Glauber dynamics of the Blume–Capel model on the anisotropic honeycomb lattice

Every site of the anisotropic honeycomb lattice (each site has 2 zigzag bonds and 1 vertical bond) has a spin +, 0 or −. A configuration's weight has a factor 3/5 per zigzag bond that is ++ or −− (its inverse if +−), 5/3 per vertical bond that is ++ or −− (its inverse if +−) and 2 per nonzero spin. At rate 1 each site is redrawn given the rest. Bound the generator's least nonzero decay rate Δ, for all large periodic systems whose sides are multiples of 6 cells.

All bounds and ranges are rounded outwards (lower limits down, upper ones up). The percentage width comes from the printed bounds.

Dobrushin's bound. A one-site difference between two coupled copies heals at rate 1. It spreads to a neighbour no faster than its influence, the total variation by which it changes that neighbour's law. So Δ ≥ 1 − Σ influence. Throughout, outside neighbours are treated as independent, even if shared or adjacent, which only adds cases. A site's law, as one neighbour (the partner) changes, with one row for each value of its odds, up to symmetry:
other neighbours | odds +:0:− without the partner | odds if the partner is +, 0, − | influence (decimals rounded up)
zigzag bond:
zigzag +, vertical + | 2:1:2 | 18:15:50, 2:1:2, 50:15:18 | 32/83
zigzag +, vertical 0 | 18:15:50 | 162:225:1250, 18:15:50, 2:1:2 | 2976/8185
zigzag +, vertical − | 162:225:1250 | 1458:3375:31250, 162:225:1250, 18:15:50 | 0.2637
vertical bond:
zigzag +− | 2:1:2 | 50:15:18, 2:1:2, 18:15:50 | 32/83
zigzag +0 | 18:15:50 | 2:1:2, 18:15:50, 162:225:1250 | 2976/8185
zigzag ++ | 162:225:1250 | 18:15:50, 162:225:1250, 1458:3375:31250 | 0.2637
Here 1 − (2·32/83 + 1·32/83) is −13/83, so it fails.

Pairs. Minus the generator is a sum H of projectors hₓ = 1 − (conditional average over site x), which commute unless adjacent, so H² ≥ H + Σ{h,h′} over bonds. Also {h,h′} ≥ −c(h + h′), with c the two sites' maximal correlation given the rest. The largest distinct values:
bond | their odds without each other | joint weights | c²
zigzag | 2:1:2, 2:1:2 | [[36,30,100], [30,15,30], [100,30,36]] | 1024/6889
vertical | 2:1:2, 2:1:2 | [[100,30,36], [30,15,30], [36,30,100]] | 1024/6889
So the largest c on each bond equals the largest influence, and this gains nothing on Dobrushin.

Clusters. A semidefinite program shares the products in H² among the bonds and the connected sets of k sites, so that each set's Σb{h,h′} + Σah is ≥ 0 for every boundary. Then Δ ≥ 1 − Σa, summed over the sets that contain a site.
k | shapes | boundary cases | Δ ≥ (each a constant) | Δ ≥ (each a depends on the neighbours) | unknowns in the latter | seconds
2 | 2 | 30 | fails (≈ −0.16) | fails (≈ −0.012) | 30 | 0.05
3 | 2 | 150 | fails (≈ −0.087) | 0.0315 | 125 | 2
Without the positive products of non-neighbours, k = 3 gives 0.0140.

Upper bound. Δ ≤ ⟨H²⟩/⟨H⟩ for any test function. Take Σεₓuₓ, with u = 1, 0, −1 on +, 0, − and ε changing sign across zigzag bonds only. With dₓ = hₓuₓ, the ratio is 1 + 2Σ_bonds Re(ε*ε′)⟨dd′⟩/Σ_sites |ε|²⟨d²⟩. Each average lies between its extremes over all boundary conditions of a surrounding patch:
patch | ⟨d²⟩ | ⟨dd′⟩ zigzag | ⟨dd′⟩ vertical | Δ ≤
6 sites (0.02 s) | 0.387 to 0.606 | 0.1 to 0.206 | −0.206 to −0.1 | 0.505
10 sites (0.06 s) | 0.432 to 0.573 | 0.113 to 0.191 | −0.191 to −0.113 | 0.409
12 sites (0.3 s) | 0.447 to 0.564 | 0.121 to 0.184 | −0.184 to −0.121 | 0.357
Per cell, the last is 1 + (−4·0.121 − 2·0.121)/(2·0.564). So 0.0315 ≤ Δ ≤ 0.357, a width of 91% of the upper bound.